Casimir bounds for V₆Cr₄ as a 10-site fragment of the simple cubic lattice

Sites 1, 3, 4, 6 are Cr³⁺ (s = 3/2); sites 2, 5, 7, 8, 9, 10 are V⁴⁺ (s = 1/2). H = Σ J Sᵢ·Sⱼ over 13 bonds (model values, cm⁻¹):
J = 20 on 1–2, 2–3, 2–5, 2–7, 4–5, 5–6, 5–8, 7–8, 7–9, 8–10, 9–10
J = 16 on 1–4, 3–6
Bound E₀, the lowest of its 16,384 energies, by splitting H into solvable pieces.

Bounds are rounded outwards (lower ones down, upper ones up). Gaps, the slack and its shares come from the printed numbers.

If H is a sum of pieces, E₀ is at least the sum of their lowest eigenvalues. S(A) sums the spins on the sites A, so S(A)² = Σ s(s+1) + 2Σ Sᵢ·Sⱼ. Two such spins of sizes a and b, coupled to c (written a ⊗ b → c), have S(A)·S(B) = [c(c+1) − a(a+1) − b(b+1)]/2. Images are under the 4 symmetries generated by (1 3)(4 6) and (1 4)(2 5)(3 6)(7 8)(9 10).

Minimizing each bond, E₀ ≥ −4×20×(1/2)×(3/2 + 1) − 2×16×(3/2)×(3/2 + 1) − 7×20×(1/2)×(1/2 + 1) = −325. That would need S₂·S(1,3,5,7) = −2×1.25 − 2×0.75 = −4, below its minimum −2.5.

A star is a site with some of its neighbours. A linear program shares the couplings among stars:
  10 S₂·S(1,3,5,7) ≥ −10×(1/2)×(4 + 1) = −25; likewise S₅·S(2,4,6,8)
  10 S₇·S(2,8,9) ≥ −10×(1/2)×(3/2 + 1) = −12.5; likewise S₈·S(5,7,10)
  8 S₁·S(2,4) ≥ −8×(3/2)×(2 + 1) = −36; likewise S₃·S(2,6), S₄·S(1,5) and S₆·S(3,5)
  2 S₂·S(1,3) ≥ −2×(1/2)×(3 + 1) = −4; likewise S₅·S(4,6)
  10 S₉·S(7,10) ≥ −10×(1/2)×(1 + 1) = −10; likewise S₁₀·S(8,9)
Pairs in several pieces get their full J: 10 + 8 + 2 = 20 on 1–2; 2×8 = 16 on 1–4; 2×10 = 20 on 2–5, 2–7, 7–8, 7–9, 9–10 (and pairs equivalent by symmetry). So E₀ ≥ −2×25 − 2×12.5 − 4×36 − 2×4 − 2×10 = −247. Bicliques such as S(1,5)·S(2,4) gain nothing.

Any state's mean energy bounds E₀ from above. A collinear state with 2, 4, 6, 8, 9 down satisfies every bond and gives −2×36 − 4×15 − 7×5 = −167. In a coupled state Sᵢ acts as gᵢS(A) (projection theorem), with g = 1 at first. Joining A to B adds the energy K times the product S(A)·S(B), where K = Σ J gᵢgⱼ over the bonds between them:
  Align S(2,4) to 2: g = 1/4 for s = 1/2 and 3/4 for s = 3/2.
  Align S(3,5) to 2: g = 1/4 for s = 1/2 and 3/4 for s = 3/2.
  Align S(7,10) to 1: g = 1/2.
  Align S(8,9) to 1: g = 1/2.
  S₁ with S(2,4), 3/2 ⊗ 2 → 1/2: product (0.75 − 3.75 − 6)/2 = −4.5, K = 20×(1/4) + 16×(3/4) = 17, energy −76.5; g scales by (3.75 − 4.5)/0.75 = −1 and 2.
  S(7,10) with S(8,9), 1 ⊗ 1 → 0: product (0 − 2 − 2)/2 = −2, K = 4×20×(1/2)×(1/2) = 20, energy −40.
  S(1,2,4) with S(3,5), 1/2 ⊗ 2 → 3/2: product (3.75 − 0.75 − 6)/2 = −1.5, K = 20×(1/2)×(3/4) + 20×(1/4)×(1/2) + 20×(1/4)×(3/2) = 17.5, energy −26.25; g scales by (0.75 − 1.5)/3.75 = −1/5 and 6/5.
  S(1…5) with S₆, 3/2 ⊗ 3/2 → 0: product (0 − 3.75 − 3.75)/2 = −3.75, K = 16×(9/10) + 20×(3/10) = 20.4, energy −76.5.
So E₀ ≤ −2×76.5 − 40 − 26.25 = −219.25, with S = 0.

method | certified E₀ | relative gap to −232.65
13 bonds | ≥ −325.00 | 40%
+ 36 stars | ≥ −247.00 | 6.2%
+ 4 bicliques | ≥ −247.00 | 6.2%
+ mixtures of S(A)², S(B)², S(A)·S(B) (0.4 s) | ≥ −247.00 | 6.2%
SDP, ⟨O†O⟩ ≥ 0 for O linear in the spins (18 moments, <0.1 s) | ≥ −359.17 | 54%
SDP, O quadratic (249 moments, 0.2 s) | ≥ −233.64 | 0.43%
collinear | ≤ −167.00 | 28%
coupled | ≤ −219.25 | 5.8%
diagonalization (blocks ≤ 564, 0.2 s) | −232.66 to −232.65 | 0

Uncertified ⟨Sᵢ·Sⱼ⟩, averaged over images, in the ground state (coupled state in brackets): −0.89 (−0.84) on 1–2, −3.42 (−3.38) on 1–4, −0.29 (−0.19) on 2–5, −0.20 (0.00) on 2–7, −0.46 (−0.50) on 7–8, −0.46 (−0.50) on 7–9, −0.52 (−0.50) on 9–10. The last split's slack, −232.65 + 247 = 14.35, divides among its pieces by how far their means in that state (from unrounded correlations) exceed their minima:
piece | mean | minimum | share with images
8 S₁·S(2,4) | −34.5 | −36 | 42%
10 S₂·S(1,3,5,7) | −22.77 | −25 | 31%
10 S₇·S(2,8,9) | −11.2 | −12.5 | 18%
2 S₂·S(1,3) | −3.58 | −4 | 6%
10 S₉·S(7,10) | −9.77 | −10 | 3%

Diagonalization finds S = 0 for the ground state. It puts other total spins, led by 1, above −222.31, so at least 10.34 cm⁻¹ higher.